Weighted clusters for the spin-1/2 XY model on the kagome lattice with fully connected hexagons, J = (1, 0.8, −0.8), Δ = 0

Spins 1/2 sit on the infinite kagome lattice with fully connected hexagons. Its 2D cell has three sites (A1 to A3), and A2(0,−1) is A2 shifted by (0,−1) cells. Each cell's 15 bonds form three symmetry classes:
class 1, J₁ = 1: A1–A2, A1–A2(0,−1), A1–A3, A1–A3(1,−1), A2–A3, A2–A3(1,0) (making a connected net)
class 2, J₂ = 0.8: A1–A2(−1,0), A1–A2(1,−1), A1–A3(1,0), A1–A3(0,−1), A2–A3(0,1), A2–A3(1,−1) (second neighbours, making separate nets)
class 3, J₃ = −0.8: A1–A1(1,0), A2–A2(1,−1), A3–A3(0,1) (diameters of the hexagons, making chains)
H = Σ J (SˣᵢSˣⱼ + SʸᵢSʸⱼ + Δ SᶻᵢSᶻⱼ) counts each bond once, with Δ = 0 and ħ = 1. Bound the ground-state energy per site, e.

Bounds are rounded outwards (lower ones down, upper ones up). Gaps and percentages come from the printed numbers.

Let t₁, t₂, t₃ be the means of ⟨SˣSˣ + SʸSʸ⟩ over each class and z₁, z₂, z₃ those of ⟨SᶻSᶻ⟩ over each class. Then e = 2t₁ + 1.6 t₂ − 0.8 t₃. One bond splits by its total Sᶻ, with levels −0.5, 0.5, 0 in class 1; −0.4, 0.4, 0 in classes 2 and 3. Term by term, e ≥ −2 × 0.5 − 3 × 0.4 = −2.2000.

Any state bounds e from above. These repeat a unit along the given cell vectors, perhaps with commuting or disjoint gates on top, so that interval arithmetic can evaluate them on the infinite lattice.
optimized unit | repeated by | e ≤
three unentangled spins | (1,0) (0,1) | −0.65 + 10⁻⁶
three spins with 15 commuting gates exp(−iθSᶻSᶻ), one a bond, in local axes | (1,0) (0,1) | −0.6752
one 15-site cluster | (2,−3) (1,1) | −0.6647
one 12-site cluster joined by three 4-site gates | (2,−2) (1,1) | −0.6719

For Anderson's cluster bound, spread one cell's total couplings, 6 for t₁, 4.8 for t₂, −2.4 for t₃, 0 for z₁, 0 for z₂ and 0 for z₃, over the matching terms in a cluster, to make an operator W. Averaged over its symmetry copies, ⟨W⟩ = 3e in the ground state, so e ≥ λ/3 for its lowest eigenvalue λ. The weights can be tuned, and other terms added with weights that cancel over equivalent places, since neither changes that average. These are six of 50 clusters tried with tuned weights, each the best trade-off of bound and simplicity in its size range, except V, picked as a weaker contrast:
I, a tetrahedron with one of its 20 neighbours: A1, A3, A2(−1,0), A3(0,−1), A3(0,1)
II, a 5-site simplex with two of its 22 neighbours: A1, A3, A1(−1,0), A2(−1,0), A3(0,−1), A2(0,−1), A2(−2,1)
III, a class-2 triangle with six of its 18 neighbours: A1, A2(−1,0), A3(0,−1), A3, A1(−1,0), A2(0,−1), A1(1,0), A3(0,−2), A2(−2,1)
IV, a tetrahedron with six of its 20 neighbours and two further sites: A1, A2, A1(1,0), A2(1,−1), A3(1,0), A3(1,−1), A3(1,1), A3(1,−2), A1(0,1), A2(1,0), A2(0,−1), A1(1,−1)
V, a 6-site simplex with six of its 24 neighbours: A1, A3, A1(−1,0), A2(−1,0), A2(0,−1), A3(0,−1), A2, A1(0,−1), A3(−1,0), A1(−1,1), A2(−1,−1), A3(1,−1)
VI, a tetrahedron with eight of its 20 neighbours and two further sites: A1, A2, A1(1,0), A2(1,−1), A3(1,0), A3(1,−1), A3, A3(2,−1), A3(1,1), A3(1,−2), A1(0,1), A2(1,0), A2(0,−1), A1(1,−1)

The table has certified lower bounds on e, with the number of free weights in brackets. The gap is from a row's best bound to the best trial state's energy, relative to that energy's magnitude, 0.6752.
cluster | sites | bonds by class | equal weights | tuned weights | added pair terms | added four-site terms | gap | seconds
I | 5 | 2+3+2 | −1.0949 | −0.7927 (4) | none free | none free | 17% | <0.1
II | 7 | 6+6+4 | −0.7711 | −0.7482 (14) | none free | −0.7470 (74) | 11% | 0.2
III | 9 | 6+6+6 | −0.7421 | −0.7335 (4) | none free | −0.7335 (14) | 8.6% | 0.5
IV | 12 | 14+12+5 | −0.7662 | −0.7217 (16) | −0.7208 (22) | not run | 6.8% | 3
V | 12 | 18+12+3 | −0.8280 | −0.7459 (4) | none free | −0.7440 (15) | 10% | 3
VI | 14 | 18+16+5 | −0.7727 | −0.7171 (20) | −0.7141 (34) | not run | 5.8% | 17
On VI, tuned weights close 57% of the gap from −0.7727 and added pair terms 3.1%. The 9 sites of III beat the 12 of V by 0.0105.

Number the sites of III from 1 to 9. Each row's terms share its weight evenly.
for | terms | equal weight | mean in a ground state of that W | tuned weight
t₁ | 1–4, 1–6, 2–4, 2–5, 3–5, 3–6 | 6 | −0.146 | 6
t₂ | 1–2, 1–3, 2–3 | 2.4 | −0.138 | 4.13
t₂ | 4–5, 4–6, 5–6 | 2.4 | −0.148 | 0.67
t₃ | 1–5, 2–6, 3–4 | −1.2 | 0.264 | 0.73
t₃ | 1–7, 2–9, 3–8 | −1.2 | 0.291 | −3.13
z₁ | 1–4, 1–6, 2–4, 2–5, 3–5, 3–6 | 0 | −0.044 | 0
z₂ | 1–2, 1–3, 2–3 | 0 | −0.031 | −0.37
z₂ | 4–5, 4–6, 5–6 | 0 | −0.047 | 0.37
z₃ | 1–5, 2–6, 3–4 | 0 | −0.020 | 2.35
z₃ | 1–7, 2–9, 3–8 | 0 | −0.061 | −2.35
Equal weights let t₃ be 0.264 on 1–5 but 0.291 on the equivalent 1–7. Tuning gives these two terms the weights 0.24 and −1.0, and both means become 0.288 in a mixture of the tuned W's lowest states. For total Sᶻ = 1/2, 3/2, 5/2, 7/2, 9/2, W's lowest levels are −2.2005, −2.1277, −1.7441, −1.0722, 0.0000. With these rounded weights, interval Cholesky factorization proves W ≥ −2.2005, so e ≥ −0.7335.

The best lower bound is the table's entry for VI with added pair terms, whose certificate isn't printed. So −0.7141 ≤ e ≤ −0.6752, which is 0.0252 to 0.0641 below the unentangled state's −0.65.
uncertified mean | optimum of cluster VI | best trial state | difference × coefficient in e
t₁ | −0.1338 | −0.1294 | 0.0088
t₂ | −0.1387 | −0.1274 | 0.0181
t₃ | 0.2806 | 0.2658 | 0.0118
z₁ | −0.0230 | −0.0149 | 0.0000
z₂ | −0.0297 | −0.0120 | 0.0000
z₃ | −0.0372 | −0.0229 | 0.0000
The last column adds up to 0.0387, which differs from cluster VI's gap of 0.0389 owing to rounding.

Retuning cluster IV, without added terms, at other values of Δ gives these bounds, beside some of its uncertified means:
Δ | e ≥ | z₁ | z₂ | z₃
−0.6 | −0.7230 | −0.01 | −0.01 | −0.09
−0.4 | −0.7167 | −0.01 | −0.01 | −0.08
−0.2 | −0.7159 | −0.01 | −0.02 | −0.07
0.2 | −0.7376 | −0.03 | −0.04 | −0.02
0.4 | −0.7662 | −0.04 | −0.05 | 0.01
0.8 | −0.8587 | −0.06 | −0.07 | 0.06
Used as a trial state at another Δ, the original ground state has energy e + (2z₁ + 1.6 z₂ − 0.8 z₃)(Δ), which can't be below that row's bound. Since e ≤ −0.6752, Δ = 0.4 gives 2z₁ + 1.6 z₂ − 0.8 z₃ ≥ (−0.7662 + 0.6752)/0.4 ≥ −0.228 and Δ = −0.6 gives 2z₁ + 1.6 z₂ − 0.8 z₃ ≤ (−0.7230 + 0.6752)/(−0.6) ≤ 0.080.